Bosons with pair hopping on the face-centred cubic lattice at filling 1/2

Each site of the infinite face-centred cubic lattice holds any number of bosons, n = b†b. A site has 12 neighbours.
H = −Σ_⟨ij⟩ K_ij + Σ u_i, with K_ij = b_i†b_j + 0.2b_i†²b_j² + h.c. and u = 6n(n − 1).
Bound e, the lowest energy per site at mean density ⟨n⟩ = 1/2.

Bounds are rounded outwards (lower ones down, upper ones up). Gaps come from the printed numbers.

Anderson's bound writes H as a sum of overlapping cluster Hamiltonians h, each at least its lowest level. A chemical potential handles the density: replacing u by v = u + 9n shifts e by 4.5. Each h conserves N = Σ n, so small N can be diagonalized (levels at or near the minimum are rounded down, to certified floors). For the tail of large N, h is bounded by a sum of one-site floors, since K_ij ≤ κ_i + κ_j with κ = 0.8n + 0.2n².
A bond has h = −K₁₂ + (1/12)(v₁ + v₂). On |1, 1⟩, |2, 0⟩ (symmetrized) it is [3/2, −2; −2, 2.1]. For N = 0…2 the lowest levels are 0, −0.2501, −0.222. For whole n the floor is 0.3n² − 0.55n ≥ 0.3n − 0.55 on each end, so h ≥ 0.3N − 1.1, which is at least −0.2 from N = 3 on. So e ≥ −4.5 + 6 × (−0.2501) ≥ −6.001.

For the star of bonds around a site, let h be 0.52u + 4.6n at the centre, plus the mean of 0.48u + 4.59n − 6K over its 12 neighbours. For N = 0…9 the lowest levels are 0, −0.238, −0.424, −0.567, −0.671, −0.739, −0.772, −0.7719, −0.739, −0.675, and none is below −0.579 from there to N = 25. For whole n the floor is 1.92n² − 3.32n ≥ 0.3n − 1.7 on the centre and 0.14n² − 0.2575n ≥ 0.3n − 0.555 on each of 12 tips, so h ≥ 0.3N − 8.36, which is at least −0.56 from N = 26 on. The stars add up to H with u replaced by u + 9.19n, so e ≥ −4.595 − 0.772 ≥ −5.367.

Trial states bound e from above. The best Gutzwiller product of one-site states that was found has probabilities P(0), P(1), … ≈ 0.576, 0.355, 0.063, 0.006, <0.001, … with |⟨b⟩| = 0.70. From its unrounded amplitudes, on-site energy 0.9985 and hopping −6.2639 give e ≤ −5.265. Products of clusters of 2 sites, holding 1/12 of the bonds, give −5.266. Those of 3 sites, holding 1/6 of the bonds, give −5.267. Those of 4 sites, holding 1/4 of the bonds, give −5.268.

In the table, a cluster's bonds first have equal weights within a class, each with its share of its ends. Then each u, n and bond gets its own weight. The chemical potential is optimized for every entry. Sectors up to the listed N are certified one by one, on symmetric states, which hold the lowest level by Perron–Frobenius. A 4-clique is four mutually bonded sites, and also counts as two triangles on one bond. Gaps from the reweighted bounds to −5.268 are relative to T = 6.26, the size of the hopping energy in the cluster product.
clusters | sites | N ≤ | states in the largest sector | e ≥ (equal) | e ≥ (reweighted) | gap | seconds
bonds | 2 | 24 | 13 | −6.001 | −6.001 | 12% | 0.07
triangles | 3 | 5 | 5 | −5.650 | −5.650 | 6.1% | 0.04
4-cliques | 4 | 6 | 9 | −5.618 | −5.618 | 5.6% | 0.05
two triangles on one bond | 4, 4, 4 | 6 | 30 | −5.619 | −5.618 | 5.6% | 0.3
stars | 13 | 27 | 12972 | −5.368 | −5.367 | 1.6% | 7

For the stars, leaving the weights of n or of u unoptimized gives −5.367 or −5.368. With all weights free, also making equivalent sites agree on every P(n) up to n = 4 adds nothing visible. At the reweighted optimum (−5.367) the 13-site cluster has N = 6 and 7 with weights 0.50 and 0.50, and P(n) ≈ 0.568, 0.369, 0.059, 0.004, <0.001, … on a site of degree 12, against 0.576, 0.355, 0.063, 0.006, <0.001, … in the cluster product. Thus −5.367 ≤ e ≤ −5.268.

With the hopping scaled by s, using reweighted 4-cliques:
s | e ≥ | Gutzwiller e ≤ | its largest |⟨b⟩|
1/4 | −1.193 | −0.955 | 0.62
1/2 | −2.601 | −2.256 | 0.67
3/4 | −4.091 | −3.723 | 0.69
5/4 | −7.165 | −6.847 | 0.70
As e is concave in s, the true hopping energy at s = 1 is at least (−7.165 + 5.268)/0.25 = −7.588 and at most (−5.268 + 1.193)/0.75 < −5.433.